A lower bound from overlapping impurity models for a C₁₃H₁₃ anion with one hexagon in the Hubbard model

The neutral parent is C₁₃H₁₃, with the SMILES [CH2]C(=CC=C)C1=CC(=C)C(=C)C=C1. Its 13 carbons, numbered in that order, have one π orbital each, and the 13 bonds are 1–2–3–4–5, 6–7–8–9, 10–11, 12–13, 2–6, 6–13, 8–10 and 10–12. The Hamiltonian is H = −t Σ hᵢⱼ + U Σ nᵢ↑nᵢ↓, where hᵢⱼ = Σσ (c†ᵢσ cⱼσ + h.c.) hops along a bond. Here t = 1 and U = 1, so energies are in units of t.

We bound E₀, the lowest energy of this finite lattice model with 14 π electrons, by writing H as small impurity models plus free electrons.

Bounds are rounded outwards (lower ones down, upper ones up). Gaps and their percentages come from the printed numbers.

The Hückel levels are ±2.306, ±1.885, ±1.361, ±1.205, ±0.863, ±0.281 and 0, so 14 free electrons close a shell below a gap of 0.281. The best determinant found gives −11.979 and a matrix-product state of bond dimension 320 gives E₀ ≤ −12.243. The difference, 0.264, serves as the correlation energy.

Let P be the spin-summed density matrix of free electrons at a temperature τ. For τ = 0.1, the best of seven tried for single atoms, the chemical potential is 0.14 and the occupations, each rounded from its full value, are over 1.99 (×5), 1.97, 1.62, 0.41 and under 0.01 (×5). In P, atom i is tied to just one other orbital, its bath fᵢ ∝ Σ Pᵢⱼcⱼ over j ≠ i. Since n↑n↓ = 0.5(n − 1)² + 0.5(n − 1), we take from H, for each atom, the two-orbital piece 0.5(nᵢ − 1)² − vΣσ(c†ᵢσfᵢσ + h.c.) + a(nᵢ − 1) + b(Σσ f†ᵢσfᵢσ − 1), with fᵢ normalized. What remains has no interaction, and the lowest energies of all the parts add up to a lower bound, although the fᵢ overlap. A piece's lowest energy is taken over all electron numbers. Below, fᵢ is row i of 100P, rounded and without its smallest entries; v, a and b are tuned; and the slack is the piece's mean in the trial state less its bound.

atom | fᵢ ∝ | v | a | b | energy ≥ | slack
1 | 72c₂ − 22c₇ − 20c₃ + 20c₅ − 19c₄ − 13c₁₃ + 11c₉ + 6c₁₀ − 3c₁₁ | 0.16 | −0.09 | 0.11 | −0.1683 | 0.053
2 | 72c₁ + 53c₃ + 38c₆ − 19c₅ − 7c₁₂ + 6c₁₁ − 5c₈ | 0.56 | −0.63 | −0.5 | −0.9048 | 0.015
3 | 59c₄ + 53c₂ − 21c₅ − 20c₁ − 13c₇ − 8c₁₃ + 6c₉ + 4c₁₀ | 0.24 | −0.06 | 0.26 | −0.3275 | 0.051
4 | 78c₅ + 59c₃ − 19c₁ − 6c₆ | 0.58 | −0.43 | −0.27 | −0.9437 | 0.012
5 | 78c₄ − 21c₃ + 20c₁ − 19c₂ + 9c₇ − 5c₉ + 5c₁₃ | 0.18 | −0.09 | 0.17 | −0.2106 | 0.046
6 | 68c₇ + 52c₁₃ + 38c₂ − 22c₉ − 15c₁₀ − 6c₄ + 5c₁₁ − 3c₁₂ | 0.27 | −0.11 | −0.06 | −0.3460 | 0.038
7 | 68c₆ + 51c₈ − 32c₁₂ − 22c₁ − 13c₃ + 9c₅ − 7c₉ + 5c₁₁ − 3c₁₃ | 0.16 | −0.18 | −0.1 | −0.1580 | 0.058
8 | 73c₉ + 51c₇ + 39c₁₀ − 16c₁₃ − 5c₂ − 3c₁₁ | 0.5 | −0.21 | −0.16 | −0.7816 | 0.021
9 | 73c₈ − 40c₁₁ − 22c₆ + 11c₁ − 7c₇ + 6c₃ + 6c₁₂ − 5c₅ + 5c₁₃ − 3c₁₀ | 0.08 | −0.17 | −0.03 | −0.0498 | 0.082
10 | 75c₁₁ + 49c₁₂ + 39c₈ − 15c₆ + 6c₁ + 4c₃ − 3c₉ | 0.51 | −0.21 | −0.17 | −0.8007 | 0.021
11 | 75c₁₀ − 40c₉ − 26c₁₃ + 6c₂ − 6c₁₂ + 5c₆ + 5c₇ − 3c₁ − 3c₈ | 0.1 | −0.17 | −0.05 | −0.0748 | 0.072
12 | 76c₁₃ + 49c₁₀ − 32c₇ − 7c₂ + 6c₉ − 6c₁₁ − 3c₆ | 0.21 | −0.21 | −0.15 | −0.2400 | 0.044
13 | 76c₁₂ + 52c₆ − 26c₁₁ − 16c₈ − 13c₁ − 8c₃ + 5c₅ + 5c₉ − 3c₇ | 0.3 | 0.03 | 0.1 | −0.4017 | 0.027

The 13 pieces add up to at least −5.4075. H's one-body matrix less theirs has eigenvalues e = −1.374, −0.692, −0.462, −0.357, 0.134, 0.223 (twice), 0.225, 0.425, 0.747, 0.920, 1.443 and 1.925, and the remainder is Σ e(n − 1) over those orbitals, plus (U/2)(14 − 13) = 0.5. With 14 electrons Σ e(n − 1) is at least −7.990, so E₀ ≥ 0.5 − 7.99 − 5.4075 = −12.8975. The 13 pieces' slacks add up to 0.540, which is 83% of the 0.6545 between this and the upper bound. The pieces take so much hopping that the gap at the Fermi level shrinks from 0.281 to almost nothing in the remainder.

With P unrounded, τ sets how far the baths reach. A piece can also be a bond with its baths (orthogonalized to it and each other), any one-body terms and tuned shares of U. Each bound is found and verified in about 0.3 s for atoms and 1.2 s for bonds, and gaps are shares of the correlation energy.

τ | neighbours' share of Σ Pᵢⱼ², i ≠ j | E₀ ≥ from 13 atoms | gap | E₀ ≥ from 13 bonds | gap
0.1 | 86% | −12.880 | 241% | −12.423 | 68%
0.2 | 90% | −12.888 | 244% | −12.450 | 78%
0.3 | 93% | −12.925 | 258% | −12.460 | 82%
0.5 | 96% | −13.018 | 294% | −12.478 | 89%
0.7 | 98% | −13.103 | 326% | −12.499 | 97%
1 | 99% | −13.190 | 359% | −12.527 | 108%
2 | 99.9% | −13.286 | 395% | −12.567 | 123%

Without baths, the bounds and gaps are −14.804 (970%) for atoms, −13.855 (611%) for bonds, −13.225 (372%) for triples and −12.664 (159%) for connected sets of four. At best, −12.423 ≤ E₀ ≤ −12.243. At other U, the best of those temperatures give:

U | best determinant | E₀ ≤ | τ | E₀ ≥ from atoms | gap | τ | E₀ ≥ from bonds | gap
0.5 | −13.889 | −13.955 | 0.1 | −14.183 | 345% | 0.1 | −14.014 | 89%
2 | −8.384 | −9.180 | 0.5 | −10.553 | 172% | 0.5 | −9.736 | 70%
4 | −2.846 | −4.422 | 1 | −6.686 | 144% | 1 | −5.363 | 60%
8 | 3.769 | 2.172 | 2 | −0.815 | 187% | 2 | 0.787 | 87%